Effective mass along ∇x from the ground state's density, in a hexagonal lattice with space group P6mm

In the infinite continuum, H = −∇² + (∇²√ρ)/√ρ has ground state √ρ, where

ρ = 1 + 0.2 C₁ − 0.25 C₂
C₁ = cos z
C₂ = [cos x + cos y + cos(x − y)] sin z

The coordinates are the phases of the reciprocal basis vectors, in which ∇² = ∂x² + ∂x∂y + ∂y² + 0.5∂z². For small k along ∇x the lowest band is φ|k|². Bound φ = m/m*, which is also a mean-field condensate's superfluid fraction at this density.

Bounds are rounded outwards (lower ones down, upper ones up). Percentages come from the printed numbers.

For periodic u, the state √ρ exp(iκ(x + u)) has energy κ²J, where J = ⟨ρ|∇(x + u)|²⟩ is a mean over the cell. The best u is exact to order κ², so φ = min J. Subdividing the cell proves 0.22 ≤ ρ ≤ 1.78, so φ ≥ 0.22. By Cauchy–Schwarz, any conserved current also gives a lower bound. A uniform one gives φ ≥ 1/⟨1/ρ⟩ ≥ 0.92. At fixed x, ρ averages to 1, so no u(x) improves on φ ≤ 1.

Any u has a residual r = ∇·ρ∇(x + u), and correcting it would lower J by exactly ⟨r (−∇·ρ∇)⁻¹ r⟩. Replacing ρ there by its extremes puts the minimum between J − R/0.22 and J − R/1.78, where R = ⟨r (−∇²)⁻¹ r⟩. These 14 waves are needed, with −∇²f = tf:

wave | t | mean square
f₁ = sin x sin z | 1.5 | 1/4
f₂ = sin y sin z + sin(x − y) sin z | 1.5 | 1/2
f₃ = sin x | 1 | 1/2
f₄ = sin y + sin(x − y) | 1 | 1
f₅ = sin(2x − y) + sin(x + y) | 3 | 1
f₆ = sin x sin 2z | 3 | 1/4
f₇ = sin x cos 2z | 3 | 1/4
f₈ = sin y sin 2z + sin(x − y) sin 2z | 3 | 1/2
f₉ = sin y cos 2z + sin(x − y) cos 2z | 3 | 1/2
f₁₀ = sin 2x | 4 | 1/2
f₁₁ = sin 2y + sin(2x − 2y) | 4 | 1
f₁₂ = sin(2x − y) cos 2z + sin(x + y) cos 2z | 5 | 1/2
f₁₃ = sin 2x cos 2z | 6 | 1/4
f₁₄ = sin 2y cos 2z + sin(2x − 2y) cos 2z | 6 | 1/2

∇x·∇C₁ = 0 and ∇x·∇C₂ = −f₁ − 0.5 f₂. So u = 0 has r = 0.25 f₁ + 0.125 f₂ and R = 0.25²×(1/4)/1.5 + 0.125²×(1/2)/1.5 ≈ 0.015625, giving 0.928 ≤ φ ≤ 0.992. Next vary u in f₁ and f₂.

−∇·(C₁∇f₁) = f₆
−∇·(C₂∇f₁) = (1/8) f₄ + (3/8) f₅ − (3/8) f₉ + (1/2) f₁₀ − (5/8) f₁₂ − (3/4) f₁₃
−∇·(C₁∇f₂) = f₈
−∇·(C₂∇f₂) = (1/4) f₃ − (1/8) f₄ + (3/8) f₅ − (3/4) f₇ + (3/8) f₉ + (1/2) f₁₁ − (5/8) f₁₂ − (3/4) f₁₄

With coefficients c₁ and c₂, J = 1 − 0.125 c₁ − 0.125 c₂ + 0.375 c₁² + 0.75 c₂². Near its minimum, u = 0.17 f₁ + 0.08 f₂ has J ≈ 0.98439 and
r = −0.005 f₁ + 0.005 f₂ + 0.005 f₃ + 0.0028125 f₄ + 0.0234375 f₅ − 0.034 f₆ − 0.015 f₇ − 0.016 f₈ − 0.0084375 f₉ + 0.02125 f₁₀ + 0.01 f₁₁ − 0.0390625 f₁₂ − 0.031875 f₁₃ − 0.015 f₁₄.
Then R ≈ 0.000681 (its largest parts being 27% from f₅, 22% from f₁₂ and 14% from f₆), so 0.9812 ≤ φ ≤ 0.9841. The best u has the symmetry of ∇x·∇ρ, and all such waves up to a cutoff give:

symmetrized waves in u | J ≤ | φ ≥ | φ ≤ | width/(1 − φ) | time
6 with t ≤ 1.5 | 0.9844 | 0.9814 | 0.9840 | 16% | 3 ms
15 with t ≤ 4 | 0.98390 | 0.98277 | 0.98376 | 6.0% | 5 ms
40 with t ≤ 7.5 | 0.983615 | 0.983538 | 0.983605 | 0.41% | 3 ms
96 with t ≤ 13.5 | 0.9835940 | 0.9835839 | 0.9835927 | 0.054% | 2 ms
212 with t ≤ 24.5 | 0.98359082 | 0.98359033 | 0.98359076 | 0.0026% | 12 ms

So 1.01668299 ≤ m*/m ≤ 1.01668344. Second order in ρ − 1 gives 1 − 0.015625, which is provably too high, by about 4.8% of 1 − φ. Along ∇z, φ lies in [0.9627, 0.9628], so that direction is heavier.

Changing the modulation gives:

ρ | second order | certified φ
1 + 0.1 C₁ − 0.125 C₂ | 0.9961 | [0.9960, 0.9961]
1 − 0.25 C₂ | 0.9844 | [0.9837, 0.9838]
1 + 0.2 C₁ | 1 | 1